Intermediate Hamiltonians for the Lorentzian-screened Coulomb potential in two dimensions

In the continuum in two dimensions, H = −½∇² + V(r) in atomic units, with V(r) = −1/(r(1 + 0.004r²)). Bound the lowest level E with |m| = 1 and with |m| = 2, by splitting off a solvable Coulomb Hamiltonian H₀ and projecting the rest on N functions. Errors, in brackets, are relative to the binding energy.

Bounds are rounded outwards (lower ones down, upper ones up), and the Sturmians' κ and Z in the safe direction. Errors come from the printed numbers.

Write H = H₀ + W with W > 0. By Cauchy–Schwarz, W ≥ Σ|i⟩(B⁻¹)ᵢⱼ⟨j| for any N functions, where Bᵢⱼ = ⟨i|1/W|j⟩. Bazley takes H₀'s lowest eigenstates, so the levels are bounded below by those of an N×N matrix, but capped at the first level of H₀ that is left out. Ritz's upper bound uses ⟨i|W|j⟩ in place of B⁻¹. Integrals and eigenvalues are enclosed in interval arithmetic, and errors are measured from the middle of a validated node count's interval. The tables give that matrix's lowest eigenvalue, the cap, and the resulting bounds.

For |m| = 1, −0.21107252 < E < −0.21107251, and the next level is between −0.055133 and −0.055132. The base potential −1.05/r leaves W = (1.05 − 250/(250 + r²))/r. H₀'s levels begin −0.245, −0.0882 and −0.045, and its first two reduced radial functions are r^(3/2) e^(−7r/10) and (1 − 7r/25)r^(3/2) e^(−21r/50). In the first, ⟨1/W⟩ ≈ 31.2862, whose inverse 0.0319630 replaces ⟨W⟩ ≈ 0.0341304. For N = 2, with normalized functions, B ≈ [[31.2862, −1.37022], [−1.37022, 30.7167]] and B⁻¹ ≈ [[0.0320255, 0.00142861], [0.00142861, 0.0326193]].
N | matrix's lowest | cap | lower | Ritz | lower, next level
1 | −0.21304 | −0.0882 | −0.2131 (0.96%) | −0.21086 (0.10%) | −0.0882 (60%)
2 | −0.21299 | −0.045 | −0.2130 (0.91%) | −0.21090 (0.082%) | −0.05557 (0.79%)
3 | −0.21296 | −49/1800 | −0.2130 (0.91%) | −0.21091 (0.077%) | −0.05557 (0.79%)
4 | −0.21295 | −441/24200 | −0.2130 (0.91%) | −0.21091 (0.077%) | −0.05556 (0.78%)
6 | −0.21294 | −0.0098 | −0.2130 (0.91%) | −0.21092 (0.072%) | −0.05556 (0.78%)

Bound Coulomb states are not complete, but the Sturmians Sₙ, which are r^(3/2) e^(−κr) times Laguerre polynomials orthonormal in the weight 1/r, are. With a base −Z/r, they make H₀ + ½κ² diagonal, with entries κ(n + 1.5) − Z for n = 0, 1, …. Projecting W on Sₙ/r then proves E ≥ −½κ² if that diagonal plus B⁻¹ is positive, and no omitted entry is negative. Any Z ≥ 1 keeps W positive, and Z is taken about as large as the omitted entries allow. The Ritz column uses its own κ, at which −½κ² is its result. For N = 1, κ = 0.649749 and Z = 1.62 give the entries −0.6453765 and 0.0043725, and B⁻¹ ≈ 0.64537669 lifts the first to 1.9×10⁻⁷. For N = 2, κ = 0.6497288 and Z = 2.2 give the entries −1.2254068, −0.575678 and 0.0740508. Then B ≈ [[0.8157014, 0.01833178], [0.01833178, 0.7879034]], and the sum [[0.00117336, −0.0285383], [−0.0285383, 0.694177]] has determinant 8.5×10⁻⁸.
N | κ | Z | lower | Sturmian Ritz | time
1 | 0.649749 | 1.62 | −0.211087 (0.0069%) | −0.21050 (0.27%) | 40 ms
2 | 0.6497288 | 2.2 | −0.2110738 (0.00061%) | −0.211062 (0.0050%) | 0.1 s
From below, one Sturmian beats the best result with six bound states.

For |m| = 2, −0.057579286 < E < −0.057579285, and the next level is between −0.0120035 and −0.0120034. With the base −1.05/r, H₀'s levels begin −0.0882, −0.045 and −49/1800, and its first two reduced radial functions are r^(5/2) e^(−21r/50) and (1 − 3r/25)r^(5/2) e^(−3r/10). In the first, ⟨1/W⟩ ≈ 32.7725, whose inverse 0.0305134 replaces ⟨W⟩ ≈ 0.0307029. For N = 2, with normalized functions, B ≈ [[32.7725, 1.52596], [1.52596, 30.4249]] and B⁻¹ ≈ [[0.0305848, −0.00153398], [−0.00153398, 0.0329448]].
N | matrix's lowest | cap | lower | Ritz | lower, next level
1 | −0.057687 | −0.045 | −0.05769 (0.19%) | −0.057497 (0.14%) | −0.0450 (275%)
2 | −0.0576668 | −49/1800 | −0.057667 (0.15%) | −0.057545 (0.060%) | −0.0273 (127%)
3 | −0.057655003 | −441/24200 | −0.057656 (0.13%) | −0.057558 (0.037%) | −0.0183 (52%)
4 | −0.0576492 | −441/33800 | −0.057650 (0.12%) | −0.057562 (0.030%) | −0.0131 (9.1%)
6 | −0.057644002 | −441/57800 | −0.057645 (0.11%) | −0.057566 (0.023%) | −0.012044 (0.34%)

With Sturmians, the entries are κ(n + 2.5) − Z. For N = 1, κ = 0.34013 and Z = 1.19 give the entries −0.339675 and 0.000455, and B⁻¹ ≈ 0.339693 lifts the first to 0.000018. For N = 2, κ = 0.339372 and Z = 1.52 give the entries −0.67157, −0.332198 and 0.007174. Then B ≈ [[1.45894425, 0.225622888], [0.225622888, 1.31915987]], and the sum [[0.03247945, −0.1204173], [−0.1204173, 0.4464558]] has determinant 3.1×10⁻⁷.
N | κ | Z | lower | Sturmian Ritz | time
1 | 0.34013 | 1.19 | −0.05785 (0.47%) | −0.0508 (12%) | 60 ms
2 | 0.339372 | 1.52 | −0.0575867 (0.013%) | −0.05722 (0.62%) | 0.1 s
3 | 0.3393547 | 1.86 | −0.0575809 (0.0028%) | −0.0575734 (0.010%) | 0.3 s
4 | 0.33935122 | 2.2 | −0.05757963 (0.00060%) | −0.0575760 (0.0057%) | 0.5 s
From below, two Sturmians beat the best result with six bound states.